A strict-correlation bound on the ground state of two electrons hopping on 6 sites of a diamond lattice

A finite lattice model has two spin-polarized electrons, at most one per site. With coordinates in units of 1/√3, the sites are A (0,1,0), B (3,0,1), C (1,2,1), D (2,1,2), E (3,2,3), F (2,3,4). The Coulomb pair energy 60/r is rounded to w = 60, 37, 31, 24, 21 at squared distances r² = 1, 8/3, 11/3, 19/3, 8. With n_i counting the particles on site i, the Hamiltonian is Ĥ = T + W, where W is the total repulsion and T hops with amplitude −t = −20 along the bonds AC, BD, CD, DE, EF. E₀ is its lowest eigenvalue.

Bounds are rounded outwards (lower ones down, upper ones up). Gaps come from the printed numbers.

The pair energies are
   B  C  D  E  F
A 31 60 37 24 21
B    37 60 37 24
C       60 37 31
D          60 37
E             60

Upper bounds. Without hopping, the best configuration (list of occupied sites) is AF, with repulsion 21, so E₀ ≤ 21. A trial vector from diagonalizing 15 states gives E₀ ≤ −23.286, with ⟨n⟩ = A 0.47, B 0.08, C 0.38, D 0.23, E 0.44, F 0.41 (rounding makes them total 2.01). Gaps are relative to the 44.286 that hopping gains.

Lower bounds. For any potential u, Ĥ = (T + Σ u_i n_i) + (W − Σ u_i n_i). The first part describes free fermions, and is at least the sum of its lowest filled levels, which are rounded down here. The second is classical, and is at least its minimum over the 15 configurations.
1. Take u = 0. The filled levels sum to −38.638 − 20.000 = −58.638. The classical minimum is 21, at AF. So E₀ ≥ −37.638 (gap 32%).
2. Take the mean field of the trial occupations, Σ_{j≠i} w_ij ⟨n_j⟩, rounded and shifted: u = (0, 16, 21, 34, 14, 5). The filled levels sum to −19.694 − 11.626 = −31.320. The classical minimum is 37 − 39 = −2, at DF. So E₀ ≥ −33.320 (gap 23%).
3. Maximize over u, which is Kohn–Sham theory with the strictly correlated functional, and round: u = (0, 6, 13, 19, 6, 0). The filled levels sum to −28.008 − 15.712 = −43.720. The classical minimum is 37 − 19 = 18, at AD (tied with AE, BC, BF, CE, CF and DF). So E₀ ≥ −25.720 (gap 5.5%).

Before u is rounded, mixtures of the free ground states and of the classical minima share one density, A 0.43, B 0.10, C 0.36, D 0.27, E 0.44, F 0.40 (uncertified). The determinant of the filled levels is itself a trial state, with energy at most −22.6. The gap of 2.434 has two sources: the trial vector lies 0.434 above step 3's sum of levels and 2.000 above its classical minimum. Eight of the vector's likeliest configurations are
configuration | repulsion W | Σu | W − Σu above its minimum | probability
AE | 24 | 6 | 0 | 0.211
CE | 37 | 19 | 0 | 0.169
CF | 31 | 13 | 0 | 0.154
AF | 21 | 0 | 3 | 0.148
AD | 37 | 19 | 0 | 0.084
DF | 37 | 19 | 0 | 0.073
CD | 60 | 32 | 10 | 0.038
DE | 60 | 25 | 17 | 0.037

Changing the hopping, with u optimized anew and each gap relative to that hopping's gain:
t | E₀ ≥, with u = 0 | E₀ ≥, best u | E₀ ≤ | gap
1 | 18.0 | 20.59221 | 20.59444 | 0.55%
3 | 12.2 | 18.096 | 18.188 | 3.3%
10 | −8.4 | 1.84 | 3.43 | 9.0%
20 | −37.7 | −25.720 | −23.286 | 5.5%
30 | −67.0 | −54.46 | −51.59 | 4.0%
100 | −272.2 | −258.90 | −255.30 | 1.3%